Spin conditions in density-matrix bounds: HNCHCl with C–H2 at 2.2 Å, (8e, 7o)

The model geometry is planar Cs, with these bond lengths in Å: C–N 1.25; C–Cl 1.76; N–H1 1.02; C–H2 1.09. Angles: Cl–C–N 127°, H2–C–N 122°, H1–N–C 114°. Dihedral: Cl–C–N–H1 0°. From there C–H2 is set to 2.2 Å, the pieces moving rigidly. H is the Coulomb Hamiltonian of 8 electrons in the 7 natural orbitals of a CASSCF/cc-pVDZ solution, averaged equally over ³A′ and ¹A′, with 12 inner orbitals (10 a′, 2 a″) kept full. This finite model is defined by its integrals in double precision, and its lower bounds say nothing about the continuum.

Orbitals (Cs labels; main atomic weights):
1 (a′): σ(C–N, N–H1); N 2p 45%, N 2s 19%, C 2s 19%
2 (a′): σ(C–N); N 2p 64%, C 2p 24%
3 (a″): π(C–N); N 2p 57%, C 2p 41%
4 (a′): σ(C–H2); H2 1s 49%, C 2p 27%
5 (a′): σ*(C–H2); H2 1s 50%, C 2p 24%
6 (a″): π*(C–N); C 2p 55%, N 2p 42%
7 (a′): σ*(C–N); N 2p 28%, C 2p 27%, C 2s 25%

The determinant Φ with occupations |2221100⟩ and unpaired spins up lies at −552.8003 hartree. E is H's lowest triplet eigenvalue, in millihartree (mEh) from there, and −E will be called the correlation energy. How much does each way of imposing the spin tighten the lower bound, and can the bounds order the triplet and the singlet of this H?

Energy bounds are rounded outwards (lower ones down, upper ones up). The gaps and percentages that follow come from the printed numbers.

⟨H⟩ is linear in the one- and two-electron density matrices (the moments), so its minimum under conditions that every state obeys is a lower bound, here certified in interval arithmetic. The minimizing moments are called the optimum. With annihilators a, occupations n = a†a and their total N, ⟨B†B⟩ ≥ 0 for any linear combination B of monomials aa (D), a†a† (Q) or a†a (G). For aaa (T1) or a†aa (T2), the three-electron terms cancel in ⟨B†B + BB†⟩ ≥ 0. T2′ is ⟨B†B + CC†⟩ ≥ 0, where C is of type a†aa and B adds single annihilators to it.

Full CI (290 ³A′ functions) gives a state Ψ with the leading weights |2221100⟩ 0.941, |2201120⟩ 0.025, |2111111⟩ 0.0090, |1212110⟩ 0.0048, |2211110⟩ 0.0044, |2021102⟩ 0.0032 and occupations 1.988, 1.980, 1.921, 1.008, 1.003, 0.080, 0.020. Ψ proves E ≤ −78.267 and is numerically exact, so a lower bound's gap to that is its own slack. The lowest singlet (¹A′, led by |2222000⟩ 0.782, |2220200⟩ 0.163) is at most −122.945, the lowest quintet (⁵A′, led by |2211110⟩ 0.983, |2011112⟩ 0.0042) is at most 167.5 and the lowest septet (⁷A′, led by |2111111⟩ 0.651, |1211111⟩ 0.346) is at most 998.8.

With only ⟨X(N − 8)⟩ = 0, for X = 1 or a†a, every spin is admitted, so the singlet caps the bound at −122.945. ⟨X(S_z − 1)⟩ = 0 admits every S ≥ 1. ⟨S²⟩ = 2 on spin-averaged moments admits mixtures, such as 2/3 singlet and 1/3 quintet (2/3×0 + 1/3×6 = 2). Those trial states give 2/3×(−122.945) + 1/3×167.5 ≈ −26.1, which is above E, so this mixture does no harm. One can also fix ⟨S²⟩ together with any S_z of the triplet. In the top component, S_z = 1, which is Ψ's and has 5 ↑ and 3 ↓ electrons, ⟨S₋S₊⟩ = 2 − 1×2 = 0, so ⟨XS₊⟩ = 0 as well.

Lower bounds on E, with gaps over the correlation energy (– was not run):
imposed | moments | DQG | DQG+T1 | DQG+T1+T2′ | seconds | ⟨S²⟩ at DQG
no spin | 365 | −132.1 (69%) | −126.5 (62%) | −123.5 (58%) | 0.1/0.3/1.9 | 0.01
S², averaged | 365 | −90.65 (16%) | −82.00 (4.8%) | −79.230 (1.2%) | 0.09/0.2/1.9 | 2.00
S_z = 1 alone | 923 | −82.19 (5.0%) | −80.063 (2.3%) | – | 0.7/1.3 | 2.00
S², S_z = 0 | 923 | −90.21 (15%) | −81.81 (4.5%) | – | 0.7/1.3 | 2.00
S², S_z = 1, S₊ | 923 | −82.08 (4.9%) | −80.042 (2.3%) | −78.422 (0.20%) | 0.7/1.3/9.3 | 2.00

The top component closes 69% of the averaged DQG gap. In a true triplet, the projection theorem gives that component's n↑, n↓ = n/2 ± 1/2 ⟨s·S⟩ for an orbital with occupation n and spin s. At the DQG optima (uncertified):
orbital | n↑, n↓ in Ψ | top component | averaged n | averaged ⟨s·S⟩ | implied n↑, n↓
1 | 0.998, 0.990 | 0.998, 0.987 | 1.981 | 0.009 | 0.995, 0.986
2 | 0.991, 0.990 | 0.990, 0.988 | 1.974 | 0.013 | 0.994, 0.981
3 | 0.962, 0.959 | 0.959, 0.955 | 1.897 | 0.041 | 0.969, 0.928
4 | 0.998, 0.010 | 0.997, 0.014 | 1.066 | 0.946 | 1.006, 0.060
5 | 0.996, 0.006 | 0.994, 0.008 | 0.951 | 0.957 | 0.954, −0.003
6 | 0.044, 0.035 | 0.051, 0.038 | 0.108 | 0.035 | 0.072, 0.037
7 | 0.010, 0.010 | 0.011, 0.011 | 0.023 | −0.002 | 0.011, 0.013
No triplet has n₄↑ = 1.006 or n₅↓ = −0.003.

Even in the top component, the DQG optimum violates T1, for example on orbitals 1 [σ(C–N, N–H1)], 2 [σ(C–N)] and 7 [σ*(C–N)]. For B = a₇↑a₂↑a₁↓ (braces are anticommutators), {B†, B} = n₁↓n₂↑n₇↑ + (1−n₁↓)(1−n₂↑)(1−n₇↑) = 1 − n₁↓ − n₂↑ − n₇↑ + n₁↓n₂↑ + n₁↓n₇↑ + n₂↑n₇↑ has the mean 0.0013 in Ψ, but −0.0010 in that optimum. Alone, this inequality gives E ≥ −82.03, closing 1.3% of the gap.

There too, the DQG optimum violates T2, for example on orbitals 2 [σ(C–N)], 3 [π(C–N)], 6 [π*(C–N)] and 7 [σ*(C–N)]. Take B₁ = a†₂↓a₇↑a₃↑ and B₂ = a†₇↓a₇↑a₆↑.
rounded mean of | Ψ | DQG
{B₁†, B₁} = (1−n₂↓)n₃↑n₇↑ + n₂↓(1−n₃↑)(1−n₇↑) = n₂↓ − n₂↓n₃↑ − n₂↓n₇↑ + n₃↑n₇↑ | 0.0355 | 0.0388
{B₂†, B₂} = n₆↑n₇↑(1−n₇↓) + (1−n₆↑)(1−n₇↑)n₇↓ | 0.0033 | 0.0018
{B₁†, B₂} = [n₇↑ + (1−n₇↑)]a†₃↑a†₇↓a₆↑a₂↓ = a†₃↑a†₇↓a₆↑a₂↓ | −0.0092 | −0.0107
In the last column the cross term's size exceeds the Cauchy–Schwarz limit √(0.0388×0.0018) = 0.0084. For B = B₁ + 3B₂, ⟨B†B + BB†⟩ = 0.0388 + 9×0.0018 − 6×0.0107 = −0.0092, against 0.0100 in Ψ. Alone, this 2×2 block gives E ≥ −82.06, closing 0.5% of the gap.

With averaged moments, the DQG optimum violates T1, for example on orbitals 3 [π(C–N)], 4 [σ(C–H2)] and 6 [π*(C–N)]. For B = a₆↑a₄↓a₃↑, {B†, B} = n₃↑n₄↓n₆↑ + (1−n₃↑)(1−n₄↓)(1−n₆↑) = 1 − n₃↑ − n₄↓ − n₆↑ + n₃↑n₄↓ + n₃↑n₆↑ + n₄↓n₆↑ has the mean 0.004 in the averaged Ψ, but −0.009 in that optimum.

The singlet is bounded with averaged moments and ⟨S²⟩ = 0. With the top component's bounds and the two trial energies, that encloses its height above the triplet.
conditions | singlet ≥ | at least | at most
DQG | −131.63 | −131.63 − (−78.267) = −53.363 | −122.945 − (−82.08) = −40.865
DQG+T1 | −126.24 | −126.24 − (−78.267) = −47.973 | −122.945 − (−80.042) = −42.903
DQG+T1+T2′ | −123.413 | −123.413 − (−78.267) = −45.146 | −122.945 − (−78.422) = −44.523
DQG proves that the singlet is the lower of the two in these orbitals, and the last rung pins the splitting to a width of 0.623, or 1.4% of the trial energies' difference.